Symmetry sectors of spinless fermions on a hexagon

The bonds ⟨ij⟩ are 1–2, 1–6, 2–3, 3–4, 4–5, 5–6. N fermions have H = Σ [V nᵢnⱼ − t(cᵢ†cⱼ + cⱼ†cᵢ)]. Enclose the lowest eigenvalue E₀, and find its symmetry, for
  (a) N = 3; t = 1; V = −2
  (b) N = 3; t = 1; V = 3

Bounds are rounded outwards (lower ones down, upper ones up).

(a) Label each site by its occupation, and order the creation operators by site. A symmetry relabels them, and reordering gives a sign. Split the 20 states by their signs under the site swap (1 2)(3 6)(4 5) and the site swap (1 4)(2 5)(3 6). In a sector, the amplitudes of a few configurations fix the rest, and each row below gives Hψ at one of them.

Sector (+ +), on 111000, 110100, 101100, 101001: [[−4, −1, 0, 1], [−1, −1, −1, 0], [0, −1, −2, −1], [1, 0, −1, −1]]. Its characteristic polynomial is x⁴ + 8x³ + 17x² + 6x = x(x + 3)(x² + 5x + 2). The lowest root is −5/2 − √17/2 ≈ −4.5616.

Sector (+ −), on 111000, 110100, 101100, 101010, 101001, 100011: [[−4, −1, 0, 0, 1, 0], [−1, −1, −1, 1, 0, 0], [0, −1, −2, −1, 1, 1], [0, 2, −2, 0, −2, 0], [1, 0, 1, −1, −1, 0], [0, 0, 2, 0, 0, −4]]. Its polynomial is x⁶ + 12x⁵ + 41x⁴ − 10x³ − 288x² − 488x − 240 = (x + 1)(x + 2)²(x + 5)(x² + 2x − 12). The factor x² + 2x − 12 first vanishes at −1 − √13 ≈ −4.61. The lowest root is −5.

Sector (− +), on 111000, 110100, 101100, 101010, 101001, 100011: [[−4, −1, 0, 0, −1, 0], [−1, −3, −1, −1, 0, 0], [0, −1, −2, −1, −1, −1], [0, −2, −2, 0, −2, 0], [−1, 0, −1, −1, −3, 0], [0, 0, −2, 0, 0, −4]]. Its polynomial is x⁶ + 16x⁵ + 89x⁴ + 182x³ − 8x² − 360x − 144 = (x + 3)(x + 6)(x² + 2x − 4)(x² + 5x + 2). The factor x² + 5x + 2 first vanishes at −5/2 − √17/2 ≈ −4.56 and x² + 2x − 4 first vanishes at −1 − √5 ≈ −3.24. The lowest root is −6.

Sector (− −), on 111000, 110100, 101100, 101001: [[−4, −1, 0, −1], [−1, −3, −1, 0], [0, −1, −2, 1], [−1, 0, 1, −3]]. Its polynomial is x⁴ + 12x³ + 49x² + 78x + 40 = (x + 1)(x + 2)(x + 4)(x + 5). The lowest root is −5.

So E₀ = −6, in sector (− +). Every level of the other sectors is at least 1.00 higher. A bound from the fully symmetric sector alone would have been false.

(b) Split the 20 states by their signs under the site swap (1 2)(3 6)(4 5) and the site swap (1 4)(2 5)(3 6).

Sector (+ +), on 111000, 110100, 101100, 101001: [[6, −1, 0, 1], [−1, 4, −1, 0], [0, −1, 3, −1], [1, 0, −1, 4]]. Each diagonal entry, less the sizes of the rest of its row, gives the start of a Gershgorin disc: 4, 2, 1, 2. So no level is below 1.

Sector (+ −), on 111000, 110100, 101100, 101010, 101001, 100011: [[6, −1, 0, 0, 1, 0], [−1, 4, −1, 1, 0, 0], [0, −1, 3, −1, 1, 1], [0, 2, −2, 0, −2, 0], [1, 0, 1, −1, 4, 0], [0, 0, 2, 0, 0, 6]]. Its polynomial is x⁶ − 23x⁵ + 196x⁴ − 730x³ + 932x² + 632x − 1440 = (x − 4)(x² − 8x + 10)(x³ − 11x² + 22x + 36). At x = −1.1 − u, x³ − 11x² + 22x + 36 is −(u³ + 14.3u² + 49.83u + 2.841), which has no zero for u ≥ 0, and at x = −1 it has the other sign, 2. The factor x² − 8x + 10 first vanishes at 4 − √6 ≈ 1.55 and x − 4 vanishes at 4. So the lowest root lies between −1.1 and −1.

Sector (− +), on 111000, 110100, 101100, 101010, 101001, 100011: [[6, −1, 0, 0, −1, 0], [−1, 2, −1, −1, 0, 0], [0, −1, 3, −1, −1, −1], [0, −2, −2, 0, −2, 0], [−1, 0, −1, −1, 2, 0], [0, 0, −2, 0, 0, 6]]. Its polynomial is x⁶ − 19x⁵ + 124x⁴ − 278x³ − 208x² + 1600x − 1584 = (x − 2)(x² − 10x + 22)(x³ − 7x² − 2x + 36). At x = −2.11 − u, x³ − 7x² − 2x + 36 is −(u³ + 13.33u² + 40.8963u + 0.338…), and at x = −2.1 it is 0.069. The factor x − 2 vanishes at 2 and x² − 10x + 22 first vanishes at 5 − √3 ≈ 3.27. So the lowest root lies between −2.11 and −2.1.

Sector (− −), on 111000, 110100, 101100, 101001: [[6, −1, 0, −1], [−1, 2, −1, 0], [0, −1, 3, 1], [−1, 0, 1, 2]]. Gershgorin's discs start at 4, 0, 1, 0. So no level is below 0.

So −2.11 ≤ E₀ ≤ −2.1, in sector (− +). Every level of the other sectors is at least 1.00 higher. A bound from the fully symmetric sector alone would have been false.